Temple's inequality for a particle on the 4-sphere

(a) A particle on the unit 4-sphere has H = −∇² + V with V = 4 cos θ + 4 cos²θ (ħ²/2m = 1), where θ is the angle from a pole. E₀ is its lowest energy. Enclose E₀ from the mean and variance of H in simple states, with a proved bound on the next level.
(b) As in (a), with V = 4 cos θ + 6 cos²θ.
(c) As in (a), with V = 4 cos θ + 16 cos²θ.

Bounds are rounded outwards (lower ones down, upper ones up), and energy variances are rounded up. Gaps and percentages come from the rounded numbers as printed.

(a) The ground state has no node, so work among functions of θ alone. Here ∇²ψ = ψ″ + 3ψ′ cot θ, with weight sin³θ. With c = cos θ ∈ [−1, 1], V = 4c² + 4c.

Let E₁ be the next level in this sector. Without V, level n is n(n + 3). Since
  V + 1 = 4c² + 4c + 1 = 4(c + 1/2)² ≥ 0
min–max gives E₁ ≥ 4 − 1 = 3.

If E₁ ≥ ρ, then (H − E₀)(H − ρ) ≥ 0, so a state of mean energy η < ρ and variance σ² gives Temple's bounds η − σ²/(ρ − η) ≤ E₀ ≤ η. Take ρ = 3.

For ψ = 1 − 2c/3, Hψ = −8c³/3 + 4c²/3 + 4c/3. Averaging over the normalized measure, ⟨cⁿ⁺²⟩/⟨cⁿ⟩ = (n + 1)/(n + 5) and odd moments vanish, so ⟨c²⟩ = 1/5, ⟨c⁴⟩ = 3/35 and ⟨c⁶⟩ = 1/21. Then
  ‖ψ‖² = ⟨4c²/9 − 4c/3 + 1⟩ = 4/45 + 1 = 49/45
  (ψ, Hψ) = ⟨16c⁴/9 − 32c³/9 + 4c²/9 + 4c/3⟩ = 16/105 + 4/45 = 76/315
  ‖Hψ‖² = ⟨64c⁶/9 − 64c⁵/9 − 16c⁴/3 + 32c³/9 + 16c²/9⟩ = 64/189 − 16/35 + 16/45 = 32/135
so η = (76/315)/(49/45) = 76/343 and σ² = (32/135)/(49/45) − (76/343)² < 0.169. Thus E₀ ≥ 76/343 − 0.169/(3 − 76/343) > 0.160.

So 0.160 ≤ E₀ ≤ 0.222, a gap of 5.1% of the zero-point energy (1.21). Numerically (uncertified) E₀ ≈ 0.2080. On the same scale the lower bound misses it by 4.0%, and the upper by 1.2%. Weinstein's η − σ, which is first order in σ, gives only E₀ ≥ −0.190 for this state.

(b) With c = cos θ ∈ [−1, 1], V = 6c² + 4c.

Without V, level n is n(n + 3). Since
  V + 2/3 = 6c² + 4c + 2/3 = 6(c + 1/3)² ≥ 0
min–max gives E₁ ≥ 4 − 2/3 = 10/3.

Take ρ = 10/3.

For ψ = 1 − c/2, (H − 1)ψ = −3c³ + 4c² + 5c/2 − 1. Averaging over the normalized measure, ⟨cⁿ⁺²⟩/⟨cⁿ⟩ = (n + 1)/(n + 5) and odd moments vanish, so ⟨c²⟩ = 1/5, ⟨c⁴⟩ = 3/35 and ⟨c⁶⟩ = 1/21. Then
  ‖ψ‖² = ⟨c²/4 − c + 1⟩ = 1/20 + 1 = 21/20
  (ψ, (H − 1)ψ) = ⟨3c⁴/2 − 5c³ + 11c²/4 + 3c − 1⟩ = 9/70 + 11/20 − 1 = −9/28
  ‖(H − 1)ψ‖² = ⟨9c⁶ − 24c⁵ + c⁴ + 26c³ − 7c²/4 − 5c + 1⟩ = 3/7 + 3/35 − 7/20 + 1 = 163/140
so η = 1 + (−9/28)/(21/20) = 34/49 and σ² = (163/140)/(21/20) − (15/49)² = 7312/7203. Thus E₀ ≥ 34/49 − (7312/7203)/(10/3 − 34/49) = 30/97 > 0.309.

For ψ = 1 − c/2 − c²/4, (H − 1)ψ = −3c⁴/2 − 4c³ + 7c²/4 + 5c/2 − 1/2. With ⟨c⁸⟩ = 1/33 as well,
  ‖ψ‖² = ⟨c⁴/16 + c³/4 − c²/4 − c + 1⟩ = 3/560 − 1/20 + 1 = 107/112
  (ψ, (H − 1)ψ) = ⟨3c⁶/8 + 7c⁵/4 + c⁴/16 − 11c³/2 + 5c²/8 + 11c/4 − 1/2⟩ = 1/56 + 3/560 + 1/8 − 1/2 = −197/560
  ‖(H − 1)ψ‖² = ⟨9c⁸/4 + 12c⁷ + 43c⁶/4 − 43c⁵/2 − 247c⁴/16 + 51c³/4 + 9c²/2 − 5c/2 + 1/4⟩ = 3/44 + 43/84 − 741/560 + 9/10 + 1/4 = 7519/18480
so η = 1 + (−197/560)/(107/112) = 338/535 and σ² = (7519/18480)/(107/112) − (197/535)² < 0.291. Thus E₀ ≥ 338/535 − 0.291/(10/3 − 338/535) > 0.524.

So 0.524 ≤ E₀ ≤ 0.632, a gap of 8.5% of the zero-point energy (1.27). Numerically (uncertified) E₀ ≈ 0.6067. On the same scale the lower bounds 0.309 and 0.524 miss it by 23% and 6.5%, and the upper bounds 0.694 and 0.632 by 6.9% and 2.0%. Weinstein's η − σ, which is first order in σ, gives only E₀ ≥ 0.092 for the last state.

(c) With c = cos θ ∈ [−1, 1], V = 16c² + 4c.

Without V, level n is n(n + 3). Since
  V + 1/4 = 16c² + 4c + 1/4 = 16(c + 1/8)² ≥ 0
min–max gives E₁ ≥ 4 − 1/4 = 15/4.

Take ρ = 15/4.

For ψ = 1 − c/2, (H − 3)ψ = −8c³ + 14c² + 7c/2 − 3. Averaging over the normalized measure, ⟨cⁿ⁺²⟩/⟨cⁿ⟩ = (n + 1)/(n + 5) and odd moments vanish, so ⟨c²⟩ = 1/5, ⟨c⁴⟩ = 3/35 and ⟨c⁶⟩ = 1/21. Then
  ‖ψ‖² = ⟨c²/4 − c + 1⟩ = 1/20 + 1 = 21/20
  (ψ, (H − 3)ψ) = ⟨4c⁴ − 15c³ + 49c²/4 + 5c − 3⟩ = 12/35 + 49/20 − 3 = −29/140
  ‖(H − 3)ψ‖² = ⟨64c⁶ − 224c⁵ + 140c⁴ + 146c³ − 287c²/4 − 21c + 9⟩ = 64/21 + 12 − 287/20 + 9 = 4073/420
so η = 3 + (−29/140)/(21/20) = 412/147 and σ² = (4073/420)/(21/20) − (29/147)² < 9.2. Thus E₀ ≥ 412/147 − 9.2/(15/4 − 412/147) > −6.91.

For ψ = 1 − c/4 − 3c²/4, (H − 2)ψ = −12c⁴ − 7c³ + 9c² + 7c/2 − 1/2. With ⟨c⁸⟩ = 1/33 as well,
  ‖ψ‖² = ⟨9c⁴/16 + 3c³/8 − 23c²/16 − c/2 + 1⟩ = 27/560 − 23/80 + 1 = 213/280
  (ψ, (H − 2)ψ) = ⟨9c⁶ + 33c⁵/4 − 17c⁴ − 95c³/8 + 17c²/2 + 29c/8 − 1/2⟩ = 3/7 − 51/35 + 17/10 − 1/2 = 6/35
  ‖(H − 2)ψ‖² = ⟨144c⁸ + 168c⁷ − 167c⁶ − 210c⁵ + 44c⁴ + 70c³ + 13c²/4 − 7c/2 + 1/4⟩ = 48/11 − 167/21 + 132/35 + 13/20 + 1/4 = 2501/2310
so η = 2 + (6/35)/(213/280) = 158/71 and σ² = (2501/2310)/(213/280) − (16/71)² < 1.38. Thus E₀ ≥ 158/71 − 1.38/(15/4 − 158/71) > 1.32.

So 1.32 ≤ E₀ ≤ 2.23, a gap of 38% of the zero-point energy (2.41). Numerically (uncertified) E₀ ≈ 2.155. On the same scale the lower bounds −6.91 and 1.32 miss it by 376% and 35%, and the upper bounds 2.81 and 2.23 by 27% and 3.1%. Weinstein's η − σ, which is first order in σ, gives only E₀ ≥ 1.05 for the last state.